Free energy of the spin-½ transverse-field Ising antiferromagnet on the prismatic pentagonal lattice at T = 2

The infinite prismatic pentagonal lattice has sites A, B and C in each cell (x,y). The bonds are A–B, A–B(−1,0), A–C(0,−1), B–C, C–C(1,0) and their translates, where a bare letter means cell 0. Each site has Pauli matrices X, Y, Z, and H is the sum of XᵢXⱼ over bonds and −4 Zᵢ over sites. Bound f = −T ln tr e^(−H/T) per site.

Bounds are rounded outwards (lower ones down, upper ones up). Gaps and their scale Δ come from the printed numbers, and Δ is rounded up.

Cover the lattice with copies of a tile of N sites. The product of their Gibbs states gives Nf ≤ −T ln tr e^(−H_tile/T) + ⟨cut bonds⟩ (Gibbs–Bogoliubov). For a lower bound, put bonds related by H's symmetries in one class, and divide each coupling in the tile by the share of its class that the tiles keep. H is then the mean of that tiling's symmetric images, and as f is concave in H, Nf is at least the scaled tile's free energy.

The tile 1 = A, 2 = B, 3 = C has these levels.
even number of ↓: on ↑↑↑, ↑↓↓, ↓↑↓, ↓↓↑, [−12, 1, 0, 1; 1, 4, 1, 0; 0, 1, 4, 1; 1, 0, 1, 4] gives −12.125, 2.652, 4, 5.473
odd number of ↓: on ↑↑↓, ↑↓↑, ↓↑↑, ↓↓↓, [−4, 1, 0, 1; 1, −4, 1, 0; 0, 1, −4, 1; 1, 0, 1, 12] gives −5.473, −4, −2.652, 12.125
With them unrounded, the trace is e^(6.0625) + e^(2.736) + e^(2) + e^(1.33) + e^(−1.33) + … ≈ 456.5, and the cut bonds average zero, so f ≤ −4.0823. It lacks a class of bond, and so gives no lower bound.

These are the bounds from the most compact tiles found, with times that leave out that search.
N | bonds kept | f ≥ | f ≤ | time
3 | 2 of 5 | – | −4.0823 | <0.01 s
6 | 6 of 10 | −4.2366 | −4.1056 | <0.01 s
9 | 10 of 15 | −4.2105 | −4.1135 | 0.1 s

Now order the sites by y, then x, then letter. Give each a shield, a few earlier sites, and let h be its bonds to earlier sites plus its field. By strong subadditivity, f is at least the mean over sites of ⟨h⟩ − T[S(site and shield) − S(shield)]. Each term alone is at least −T ln λmax(R), where R is e^(−h/T) traced over the site.
A has the earlier neighbours B(−1,0), C(0,−1), and R has eigenvalues 7.524 (×2), 9.463 (×2). Its shield then grows by C(−1,0), C(1,−1).
B has the earlier neighbour A, and R = 7.985. Its shield then grows by C(−1,0), C(1,−1), C(2,−1).
C has the earlier neighbours B, C(−1,0), and R has eigenvalues 7.524 (×2), 9.463 (×2). Its shield then grows by C(2,−1), C(1,−1).
So −(2/3) ln(9.463 × 7.985 × 9.463) gives f ≥ −4.39. The Markov entropy decomposition instead minimizes that mean over density matrices that agree wherever their images under H's symmetries overlap, with shields grown to k sites. Its gap to the best tiling's f ≤ −4.1135 is given relative to Δ = 2.78, the most that the best lower bound lets f lie below −T ln 2.
k | unknown averages | f ≥ | gap/Δ | time
1 | 31 | −4.1916 | 2.8% | 0.1 s
2 | 38 | −4.1624 | 1.8% | 0.09 s
3 | 136 | −4.1584 | 1.6% | 0.2 s
4 | 547 | −4.1571 | 1.6% | 0.9 s

These are some uncertified averages in the density matrices that attain those bounds.
average | k = 1 | k = 2 | k = 4
⟨XX⟩ on A, B | −0.196 | −0.158 | −0.148
⟨XX⟩ on A, C(0,−1) | −0.211 | −0.161 | −0.149
⟨XX⟩ on C, C(1,0) | −0.224 | −0.149 | −0.154
⟨Z⟩ on A | 0.911 | 0.928 | 0.931
⟨Z⟩ on C | 0.894 | 0.919 | 0.921
⟨XX⟩ on B(−1,0), C(0,−1) | 0.281 | 0.114 | 0.025
⟨XX⟩ on B, C(−1,0) | 0.279 | 0.001 | 0.021

For comparison, the high-temperature series −T ln 2 − (53/6)T⁻¹ + (1093/36)T⁻³ is no bound. It is set beside the bounds on f here.
T | k = 3 ≥ | tiles ≤ | series
8 | −6.596 | −6.565 | −6.590
4 | −4.632 | −4.589 | −4.507
2 | −4.159 | −4.113 | −2.008
1 | −4.127 | −4.070 | 20.835
1/2 | −4.147 | −4.069 | 224.876